²²Na in the d5/2–s1/2–d3/2 shell model with a Gaussian force, spin 4

²²Na is modelled as three protons and three neutrons outside an inert ¹⁶O core, in the finite basis of the orbits 0d5/2, 1s1/2 and 0d3/2 at ε = 0, 0.9 and 5.1 MeV. They interact only through the force v exp(−r₁₂²/(0.6 b)²), for oscillator orbitals of length b, with v = −72, −48, −12 and 30 MeV in triplet-even, singlet-even, triplet-odd and singlet-odd states. Bound E, the lowest of the 1,034 levels with spin I = 4.

Bounds are rounded outwards (lower ones down, upper ones up). Gaps come from the printed numbers, and each set of other percentages is rounded to sum to 100%, counting any unlisted rest.

Diagonal elements of the interaction V, in MeV:
d5/2–d5/2, J = 0…5: −1.70, −1.15, −0.51, −0.83, −0.26, −1.63
d5/2–s1/2, J = 2, 3: −0.44, −1.43 (T = 0) and −0.61, −0.09 (T = 1)
d5/2–d3/2, J = 1…4: −2.97, −1.36, −0.68, −1.63 (T = 0) and −0.15, −0.31, −0.06, −0.88 (T = 1)
s1/2–s1/2, J = 0, 1: −1.35, −2.02
s1/2–d3/2, J = 1, 2: −1.43, −0.77 (T = 0) and −0.09, −0.43 (T = 1)
d3/2–d3/2, J = 0…3: −1.19, −0.95, −0.30, −1.35
Between J = 0 pairs in d5/2, s1/2, d3/2, V ≈ [−1.70, −0.53, −1.26; −0.53, −1.35, −0.43; −1.26, −0.43, −1.19].

Average over all determinants of protons (d5/2)³, neutrons (d5/2)³. Pair counts times means of the unrounded V, isospin 0 then 1, are 5.25·(−1.2960) + 9.75·(−0.4404) for d5/2–d5/2. With Σε = 0, this centroid, taken without regard to spin, is −11.10.

H is the sum over 15 pairs of V + (ε₁ + ε₂)/5, whose lowest eigenvalues, with their (J, T), are at least −3.838 (1, 0), −2.507 (0, 1), −2.073 (3, 0) and −1.635 (5, 0). So E ≥ 15·(−3.838) ≥ −57.57. By Yang's bound one pair state holds at most 6·20/(2·24) = 5/2 pairs, so filling the multiplets gives E ≥ (15/2)·(−3.838) + (15/2)·(−2.507) ≥ −47.59.

Minimizing ⟨H⟩ over two-body density matrices that obey necessary conditions gives a lower bound. Coupled to good angular momentum, the matrix has 63 entries, with ⟨I²⟩ = 20 (which fixes the spin only on average). D, Q and G require ⟨O†O⟩ ≥ 0 for O = aa, a†a† and a†a, and T1 and T2 require ⟨O†O + OO†⟩ ≥ 0 for a†a†a† and a†a†a, in blocks labelled by the rank and isospin of O. Where a row's optimum clearly violates a block not yet imposed, one is named.
conditions | blocks, largest size | E ≥ | gap | violated eigenvalue | time
D | 10, 5 | −45.85 | 695% | G(0, 1): −1.3 | 20 ms
DQ | 20, 5 | −45.85 | 695% | G(0, 1): −1.3 | 40 ms
DG | 22, 8 | −20.07 | 105% | T2(5/2, 1/2): −0.13 | 60 ms
DQG | 32, 8 | −20.07 | 105% | T2(5/2, 1/2): −0.13 | 70 ms
+T1 | 45, 22 | −20.07 | 105% | T2(5/2, 1/2): −0.13 | 0.1 s
+T2 | 60, 66 | −18.34 | 66% | – | 1 s
From above, diagonalization (2,804 states, 0.4 s) gives −15.47. So −18.34 ≤ E ≤ −15.47 MeV, with the lower bound from the +T2 row, whose own certificate isn't printed. Gaps to that upper bound are shares of 4.37 MeV, the trial state's gain below the centroid.

In the trial state, the DQG certificate's squares make up its gap of 4.60 MeV (G 74%, D 26%). Of its 12 G blocks, these matter most. Listed, from unrounded values, are the lowest eigenvalue at the DQ optimum, the MeV lost if the block is dropped, its squares' value in the trial state, and the main transitions in its leading square.
block | eigenvalue | loss | value | transitions
(0, 1) | −1.35 | 6.1 | 0.03 | 49% d5/2→d5/2, 37% d3/2→d3/2, 14% s1/2→s1/2
(1, 1) | −0.27 | 1.4 | 0.78 | 56% d3/2→d5/2, 17% d5/2→d5/2, 14% s1/2→s1/2
(1, 0) | −0.23 | 1.1 | 0.18 | 56% d3/2→d5/2, 32% d3/2→d3/2, 8% s1/2→s1/2
(2, 0) | −0.78 | 1.1 | 0.62 | 60% d3/2→s1/2, 23% s1/2→d5/2, 9% d5/2→s1/2
(3, 0) | −0.42 | 1.0 | 1.17 | 50% d3/2→d5/2, 29% d3/2→d3/2, 20% d5/2→d5/2
(2, 1) | −0.78 | 0.29 | 0.21 | 35% d3/2→d5/2, 30% d3/2→s1/2, 13% s1/2→d5/2
(3, 1) | −0.07 | 0.028 | 0.42 | 35% d3/2→d5/2, 26% d5/2→d5/2, 21% s1/2→d5/2

The orbits' occupations (uncertified), and the number of pairs in the fullest J = 0 isotriplet:
optimum | d5/2 | s1/2 | d3/2 | pairs
DQ | 3.68 | 1.35 | 0.97 | <0.001
DQG | 4.40 | 1.12 | 0.48 | 1.38
+T1 | 4.40 | 1.11 | 0.48 | 1.38
+T2 | 4.78 | 0.83 | 0.40 | 1.40
diagonalization | 5.04 | 0.74 | 0.22 | 0.80

The lowest level of each of these spins, with the same H, has these two lower bounds and upper bound:
I | DQG | +T2 | E ≤
0 | −20.88 | −19.21 | −16.47
1 | −20.87 | −19.31 | −16.17
2 | −20.72 | −19.12 | −15.49
3 | −20.44 | −18.80 | −15.89
4 | −20.07 | −18.34 | −15.47
5 | −19.56 | −17.70 | −15.60
6 | −18.90 | −16.85 | −14.17
These figures can't order I = 1, 2, 3, 4, 5 or 6 against I = 0.